Delsarte–Yudin bounds for 65 particles on the sphere S² with the soft-core repulsion 1/(1 + (r/0.8)⁶)

N = 65 classical particles lie on the unit sphere in ℝ³, and r is the chord between two. The energy E sums 1/(1 + (r/0.8)⁶) over all 2080 pairs, and E₀ is its minimum. Particles may coincide.

Bounds are rounded outwards (lower ones down, upper ones up). Gaps and the slack on the trial come from the printed bounds, and shares of the slack are rounded so that they add up.

Write 1/(1 + (r/0.8)⁶) as f(t), with t = x·y = 1 − r²/2. The zonal polynomials of S² are P₁ = t, P₂ = (3t² − 1)/2, P₃ = (5t³ − 3t)/2, P₄ = (35t⁴ − 30t² + 3)/8, P₅ = (63t⁵ − 70t³ + 15t)/8, … By the addition theorem, each structure factor S_k = 1 + (2/65) Σ_pairs P_k(t) is a sum of squares. For h = Σ c_k P_k,
E = 2112.5 c₀ − 32.5 h(1) + Σ_pairs (f − h) + 32.5 Σ_(k≥1) c_k S_k,
so E₀ ≥ 2112.5 c₀ − 32.5 h(1) if h ≤ f and c₁, c₂, … ≥ 0. Numerically f = 0.191 + 0.413 P₁ + 0.377 P₂ + 0.197 P₃ + 0.0199 P₄ − 0.0777 P₅ − 0.0919 P₆ − 0.0587 P₇ + … The negative P₅ term rules out h = f.

Linear programs find h, and interval arithmetic proves h ≤ f. The dual optimum (uncertified) gives a particle w partners at each contact point t, and its first negative S_k shows the least degree worth trying next.
degree | t (w) with w ≥ 0.01 | f(t) | lower bound | next S_k ≤ −0.002 (k ≤ 30) | seconds
1 | −0.016 (64) | 0.03 | 63 | S₂ = −31 | 0.05
2 | −1 (16), 0.312 (48) | 0.004, 0.091 | 144 | S₃ = −34 | 0.03
3 | −0.611 (30), 0.468 (31.4), 1 (2.6) | 0.008, 0.179, 1 | 274.7 | S₄ = −16 | 0.04
4 | −1 (4.3), −0.52 (25.3), 0.385 (29.2), 1 (5.2) | 0.004, 0.009, 0.123, 1 | 294.30 | S₇ = −6.2 | 0.05
7 | −0.95 (5.8), −0.492 (24.1), 0.39 (28.9), 1 (5.2) | 0.004, 0.01, 0.126, 1 | 294.72 | S₈ = −4.9 | 0.06
9 | −0.995 (3.4), −0.696 (9.6), −0.422 (17.3), 0.392 (28.5), 1 (5.2) | 0.004, 0.007, 0.011, 0.127, 1 | 295.16 | S₁₄ = −1.8 | 0.07
14 | −1 (3.1), −0.902 (0.67), −0.687 (9.5), −0.42 (17.1), 0.392 (28.5), 1 (5.2) | 0.004, 0.005, 0.007, 0.011, 0.127, 1 | 295.16 | S₂₃ = −0.097 | 0.08
23 | −1 (3.1), −0.898 (0.67), −0.687 (9.5), −0.42 (17.1), 0.392 (28.5), 1 (5.2) | 0.004, 0.005, 0.007, 0.011, 0.127, 1 | 295.16 | – | 0.1

The best of 300 descents puts the particles on 12 sites, to within r = 0.02: 5 sites holding 6 and 7 sites holding 5. Between sites t runs from −0.999 to 0.479. Its S_k start 0.016, 0.024, 0.0054, 0.11, 0.36, 28, 0.090. Its verified energy gives 295.16 ≤ E₀ ≤ 297.49. Random positions average 398.2, so the correlation energy (the amount that the upper bound saves) is 100.7. Relative to the correlation energy, the gap is 233% at degree 1, 152% at 2, 23% at 3, 3.2% at 4, 2.8% at 7, 2.3% at 9, 2.3% at 14 and 2.3% at 23.

A short certificate is exactly
h = 0.15509 + 0.3279 P₁ + 0.2938 P₂ + 0.1608 P₃ + 0.0468 P₄ + 0.0075 P₇ + 0.0063 P₈ + 0.0018 P₉,
with h ≤ f proved on 25 subintervals. It has h(1) = 0.99999 against f(1) = 1, so E₀ ≥ 295.12. Its slack on the trial is 2.37. From unrounded values, the S_k supply 27.3% of that, including S₁ (7.5%), S₂ (9.7%) and S₄ (7.0%). The table shares out the rest, assigning the trial's pairs to the nearest local minimum of f − h.
t | P₁, P₂, P₃, P₄, P₇, P₈, P₉ | f | h | pairs | share of slack
−0.977 | −0.977, 0.932, −0.866, 0.782, −0.45, 0.325, −0.2 | 0.00422 | 0.00415 | 176 | 0.7%
−0.667 | −0.667, 0.167, 0.259, −0.427, −0.24, 0.316, −0.185 | 0.00702 | 0.00699 | 0 | 0%
−0.432 | −0.432, −0.22, 0.446, −0.172, −0.066, −0.227, 0.244 | 0.01104 | 0.01101 | 878 | 0.9%
0.392 | 0.392, −0.27, −0.437, −0.098, −0.034, −0.273, −0.172 | 0.12724 | 0.12724 | 881 | 71.0%
1 | 1, 1, 1, 1, 1, 1, 1 | 1.00000 | 0.99999 | 145 | 0.1%

The same h gives E₀ ≥ 0.077545N² − 0.499995N for every N.
N | lower | trial's sites × occupancy | upper
63 | 276.27 | 5×6 + 5×5 + 2×4 | 279.46
64 | 285.62 | 6×6 + 4×5 + 2×4 | 288.80
65 | 295.12 | 5×6 + 7×5 | 297.49
66 | 304.78 | 3×7 + 1×6 + 7×5 + 1×4 | 309.55
67 | 314.59 | 8×6 + 3×5 + 1×4 | 317.49

Must particles come close? If all pairs have r ≥ r₀, h ≤ f is only needed there, and degree 30 gives E ≥ 295.27 for r₀ = 0.02, E ≥ 295.83 for r₀ = 0.05 and E ≥ 298.71 for r₀ = 0.1. The last exceeds the upper bound, so every ground state has a pair with r < 0.1.